Weighted Anderson clusters for a spin-½ Heisenberg branched chain with four sites and one pendant spin per cell

Each cell n ∈ ℤ has spins aₙ, bₙ, cₙ and dₙ of length ½ (ħ = 1), and

H = Σₙ [aₙ·bₙ − aₙ·cₙ − cₙ·aₙ₊₁ + bₙ·dₙ].

Bound the ground-state energy per cell, e, by sharing each coupling among its copies in a finite cluster, equally and then optimally.

Gaps and percentage ranges come from the printed, rounded bounds, and the ranges are rounded outwards (lower ends down, upper ends up).

If the translates of K add up to H, then e is at least K's lowest level. All bounds are verified and rounded outwards. On the consecutive sites a₁, b₁, c₁, d₁, a₂ (written a₁…a₂), equal shares give

K = a₁·b₁ − a₁·c₁ − c₁·a₂ + b₁·d₁.

For total spin 3/2, with a₁ + b₁, a₁ + b₁ + c₁ and a₁ + b₁ + c₁ + d₁ of lengths (0, ½, 1), (1, ½, 1), (1, 3/2, 1) or (1, 3/2, 2), the matrix is [[−1, √3/3, √6/6, 0], [√3/3, 1, −√2/4, −√30/12], [√6/6, −√2/4, −5/8, √15/24], [0, −√30/12, √15/24, 5/8]]. The sectors of K begin at −1.118 for total spin ½ (5 multiplets), −1.450 for 3/2 (4) and 0 for 5/2 (1). The lowest is a root of 16λ⁴ − 36λ² + 5. So e ≥ −1.450.

On a₁…d₂, equal shares give

K = (1/2) (a₁·b₁ + a₂·b₂ + b₁·d₁ + b₂·d₂) − (1/2) (a₁·c₁ + a₂·c₂) − c₁·a₂.

The sectors of K begin at −1.067 for total spin 0 (14 multiplets), −1.295 for 1 (28), −1.4278 for 2 (20), −0.726 for 3 (7) and 0 for 4 (1). So e ≥ −1.4278.

The lowest multiplet has ⟨a₁·b₁⟩ = −0.41 and ⟨a₂·b₂⟩ = −0.32; ⟨a₁·c₁⟩ = 0.217 and ⟨a₂·c₂⟩ = 0.236; ⟨b₁·d₁⟩ = −0.570 and ⟨b₂·d₂⟩ = −0.617. To first order, moving part of a positive coupling to a copy with a higher mean, or of a negative coupling to a copy with a lower mean, raises the level, though the joint optimum need not follow this for every copy. Optimizing and rounding gives

K = 0.1 a₁·b₁ + 0.9 a₂·b₂ − 0.2 a₁·c₁ − 0.8 a₂·c₂ − c₁·a₂ + 0.1 b₁·d₁ + 0.9 b₂·d₂.

The sectors of K begin at −1.175 for total spin 0, −1.369 for 1, −1.4214 for 2, −1.279 for 3 and 0 for 4. So e ≥ −1.4214.

Matrix-product states of bond dimension χ give e ≤ −1.4126 (χ = 2), −1.41918 (χ = 4) and −1.41919 (χ = 8 to 48). For 13 of the 33 clusters tried, picked by their results, the table has the lower bound with equal shares, that level's total spin, and the bound with optimized shares. A gap is the distance to −1.41919 as a fraction of |e| ≈ 1.41919.

cluster | spins | states | equal shares | total spin | gap | optimized | gap | time
a₁…a₂ | 5 | 32 | −1.450 | 3/2 | 2.2% | −1.450 | 2.2% | 0.01 s
c₁…d₂ | 6 | 64 | −1.4218 | degenerate | 0.18% | −1.4218 | 0.18% | 0.01 s
c₁…a₃ | 7 | 128 | −1.432 | degenerate | 0.90% | −1.4218 | 0.18% | 0.03 s
a₁…d₂ | 8 | 256 | −1.4278 | 2 | 0.61% | −1.4214 | 0.16% | 0.05 s
d₁…d₃ | 9 | 512 | −1.4278 | degenerate | 0.61% | −1.4214 | 0.16% | 0.07 s
a₁…b₃ | 10 | 1024 | −1.518 | 2 | 7.0% | −1.4214 | 0.16% | 0.2 s
b₁…c₃ | 10 | 1024 | −1.597 | 2 | 13% | −1.4218 | 0.18% | 0.2 s
c₁…d₃ | 10 | 1024 | −1.4205 | degenerate | 0.092% | −1.4203 | 0.078% | 0.08 s
d₁…a₄ | 10 | 1024 | −1.435 | degenerate | 1.1% | −1.4214 | 0.16% | 0.1 s
c₁…a₄ | 11 | 2048 | −1.4272 | degenerate | 0.56% | −1.4203 | 0.078% | 0.1 s
a₁…d₃ | 12 | 4096 | −1.4243 | 3 | 0.36% | −1.42008 | 0.063% | 0.3 s
d₁…d₄ | 13 | 8192 | −1.4243 | degenerate | 0.36% | −1.42008 | 0.063% | 0.5 s
c₁…d₄ | 14 | 16384 | −1.42003 | degenerate | 0.059% | −1.41974 | 0.039% | 2 s

So −1.41974 ≤ e ≤ −1.41919. The lower bound comes from the row c₁…d₄, by a separate certificate that is not printed. The cluster b₁…c₃, which cuts a₁·b₁, a₁·c₁ on the left and c₃·a₄, b₃·d₃ on the right, leaves an optimized gap of 0.00261, which is 2.4 times the 0.00111 of c₁…d₃, which cuts a₁·c₁, b₁·d₁ on the left and c₃·a₄ on the right. On c₁…d₃ optimizing gains 0.0002. With the rest kept equal, reweighting aₙ·bₙ and bₙ·dₙ alone recovers under 0.1% of the unrounded gain; aₙ·cₙ and cₙ·aₙ₊₁ alone, over 99.9%.

On c₁…d₄, the rounded shares below, listed from left to right, prove e ≥ −1.41980. This cluster's −1.41974 in the table above uses the shares before rounding. At the optimum, some state of the lowest level gives all copies of a term one mean. The means are uncertified.

term | copies' means at equal shares (averaged over several lowest states) | new shares | common mean at the optimum | trial state
aₙ·bₙ | −0.35, −0.35, −0.35 | 0.25, 0.51, 0.24 | −0.353 | −0.353
aₙ·cₙ | 0.23, 0.23, 0.23 | −0.31, −0.5, −0.19 | 0.231 | 0.230
cₙ·aₙ₊₁ | 0.23, 0.23, 0.23 | −0.19, −0.51, −0.3 | 0.231 | 0.230
bₙ·dₙ | −0.60, −0.61, −0.60 | 0.24, 0.52, 0.24 | −0.605 | −0.606

The classical energy is −1, so fluctuations deepen it by 41.9 to 42.0%. Linear spin-wave theory gives −1.3577, above [−1.41974, −1.41919].

With coupling J on aₙ·bₙ and bₙ·dₙ, the cluster a₁…d₂ has these rounded best shares. The upper bounds use χ ≤ 16.

J | equal-share bound | shares of aₙ·bₙ | aₙ·cₙ | bₙ·dₙ | e ≥ | e ≤
0.25 | −0.7211 | 0.05, 0.2 | −0.5, −0.5 | 0.05, 0.2 | −0.7195 | −0.7172
0.5 | −0.9523 | 0.1, 0.4 | −0.4, −0.6 | 0.1, 0.4 | −0.9487 | −0.9461
1.5 | −1.9120 | 0, 1.5 | 0, −1 | 0, 1.5 | −1.9044 | −1.9026
2 | −2.4007 | 0, 2 | 0, −1 | 0, 2 | −2.3927 | −2.3913